The three lowest ²S levels of Si¹¹⁺, by Lehmann's method

Si¹¹⁺ has three electrons around a clamped point nucleus of charge Z = 14. In the continuum, H = Σᵢ(pᵢ²/2 − 14/rᵢ) + Σᵢ<ⱼ 1/rᵢⱼ hartree. The sector ²S has spin 1/2, L = 0 and even parity, with multiplets at E₁ ≤ E₂ ≤ …. Enclose E₁, E₂ and E₃.

Bounds and ranges are rounded outwards (lower ends down, upper ends up), with c and η rounded up. Gaps and the last table's ranges come from the printed numbers.

For a large nuclear charge Z, first-order perturbation theory gives:
order as Z → ∞ | configuration | energy | at Z = 14
1 | 1s²2s | −(9/8)Z² + 1.0228Z | −206.18
2 | 1s²3s | −(19/18)Z² + 0.8182Z | −195.43
3 | 1s²4s | −(33/32)Z² + 0.7379Z | −191.79
4 | 1s²5s | −(51/50)Z² + 0.6989Z | −190.14

Lehmann's method needs a proved count of the ²S levels below some ρ. Bazley's inequality 1/r₁₂ ≥ P(P r₁₂ P)⁻¹P gives solvable Hamiltonians below H, where P projects on pairs from a set of hydrogenic and compact Slater-type orbitals. All omitted orbitals of each l are lowered to the first of them (marked ≥) and feel no repulsion, so the lowest state that uses one is infinitely degenerate, and caps every bound.
orbitals | states | cap (core + omitted orbitals) | E₁ ≥ | E₂ ≥ | E₃ ≥ | E₄ ≥
no repulsion | – | – | −220.5 | −206.889 | −202.125 | −199.92
1s–5s | 40 | ¹S + ≥6s at −192.051 | −209.089 | −197.929 | −194.131 | −192.404
1s–5s + 2 compact | 76 | ¹S + ≥6s at −190.702 | −207.534 | −196.519 | −192.764 | −191.052
1s–6s + 5 compact | 212 | ¹S + ≥7s at −189.696 | −207.101 | −196.162 | −192.437 | −190.731
1s–6s + 25 compact | 2706 | ¹S + ≥7s at −189.517 | −206.718 | −195.869 | −192.179 | −190.503
1s–9s + 25 compact | 3596 | ¹S + ≥10s at −188.497 | −206.718 | −195.866 | −192.171 | −190.485

From above, 500 Gaussians exp(−Σ aᵢⱼ rᵢ·rⱼ), projected on ²S, give E₁ ≤ −206.590294, E₂ ≤ −195.73857 and E₃ ≤ −192.04409. E₁ and E₂ are at least 10 apart; E₂ and E₃ are at least 3.5 apart; E₃ and E₄ are at least 1.5 apart. So exactly three levels lie below ρ = −190.485.

If (H − x)(H − ρ)/(H + c) is negative on a j-dimensional trial space, with H + c > 0, at least j levels lie between x and ρ. For normalized Ritz vectors ψᵢ with values Uᵢ, the inverse is needed only on Rᵢ = (H − Uᵢ)ψᵢ, and only from above (Goerisch). Split H into kinetic and potential energy, T + V. In this sector H ≥ −206.718, so a dilation gives 0.78T + V ≥ −206.718/0.78. Hence H + c ≥ 0.22(T + 40) for c = 273.9 ≥ 0.22 × 40 + 206.718/0.78. Heat kernels then give a matrix η ≥ ⟨Rᵢ,(T + 40)⁻¹Rⱼ⟩. As (ρ + c)/0.22 ≤ 380, level i loses about 380ηᵢᵢ/(ρ − Uᵢ) while that is well below the spacings. Otherwise a higher vector's loss can drag down the levels beneath it. The proved bounds solve the whole 3×3 problem, in ball arithmetic.
20 Gaussians (1.2 s):
  U₁ = −206.363, ‖R₁‖² = 6640, η₁₁ = 0.219, proved E₁ ≥ −224.1
  U₂ = −195.556, ‖R₂‖² = 6290, η₂₂ = 0.196, proved E₂ ≥ −211.4
  U₃ = −191.872, ‖R₃‖² = 6220, η₃₃ = 0.191, proved E₃ ≥ −207.1
60 Gaussians (3.8 s):
  U₁ = −206.583, ‖R₁‖² = 1900, loss ≈ 380 × 0.00676/16.1 = 0.16, proved E₁ ≥ −206.743
  U₂ = −195.731, ‖R₂‖² = 1830, loss ≈ 380 × 0.00628/5.25 = 0.45, proved E₂ ≥ −196.187
  U₃ = −192.037, ‖R₃‖² = 1810, loss ≈ 380 × 0.00592/1.55 = 1.5, proved E₃ ≥ −193.46
200 Gaussians (22 s):
  U₁ = −206.59016, ‖R₁‖² = 268, loss ≈ 380 × 1.42×10⁻⁴/16.1 = 0.0034, proved E₁ ≥ −206.59350
  U₂ = −195.73846, ‖R₂‖² = 286, loss ≈ 380 × 1.26×10⁻⁴/5.25 = 0.0091, proved E₂ ≥ −195.74754
  U₃ = −192.0439, ‖R₃‖² = 316, loss ≈ 380 × 1.27×10⁻⁴/1.56 = 0.031, proved E₃ ≥ −192.0748
500 Gaussians (140 s):
  U₁ = −206.590294, ‖R₁‖² = 97.5, loss ≈ 380 × 9.14×10⁻⁶/16.1 = 2.2×10⁻⁴, proved E₁ ≥ −206.590510
  U₂ = −195.73857, ‖R₂‖² = 95.8, loss ≈ 380 × 1.48×10⁻⁵/5.25 = 0.0011, proved E₂ ≥ −195.73964
  U₃ = −192.04409, ‖R₃‖² = 98.0, loss ≈ 380 × 1.55×10⁻⁵/1.56 = 0.0038, proved E₃ ≥ −192.04785

Lower bounds with 500 Gaussians, and gaps relative to binding energies of about 19.2, 8.33 and 4.64:
method | E₁ | E₂ | E₃
comparison Hamiltonian | −206.718 (0.67%) | −195.866 (1.5%) | −192.171 (2.7%)
Lehmann without the weight 1/(H + c) | −255.0 (252%) | −214.1 (220%) | −212.6 (443%)
one vector, ρ = the next comparison level | −206.590595 (0.0016%) | −195.74011 (0.018%) | −192.04785 (0.081%)
one vector, ρ = the bound just proved for the level above | −206.590592 (0.0016%) | −195.74006 (0.018%) | −192.04785 (0.081%)
all three vectors together | −206.590510 (0.0011%) | −195.73964 (0.013%) | −192.04785 (0.081%)
For E₁, moving ρ from −195.866 to −190.485 by including the higher vectors narrows the gap by a factor of 1.4.

The ²S continuum starts at the lowest ¹S level of Si¹²⁺, which a separate calculation puts in [−187.40707, −187.40704]. The best enclosures follow, with each binding energy also written as 72/ν². The last two columns are the trial states', and uncertified.
i | Eᵢ | Eᵢ − E₁ | binding | ν | ⟨Σrᵢ⟩ | repulsion
1 | [−206.590510, −206.590294] | 0 | [19.18322, 19.18347] | [1.937325, 1.937339] | 0.692 | 13.50
2 | [−195.73964, −195.73857] | [10.8506, 10.8520] | [8.3315, 8.3326] | [2.93951, 2.93972] | 1.30 | 10.85
3 | [−192.04785, −192.04409] | [14.5424, 14.5465] | [4.6370, 4.6409] | [3.9388, 3.9405] | 2.16 | 9.831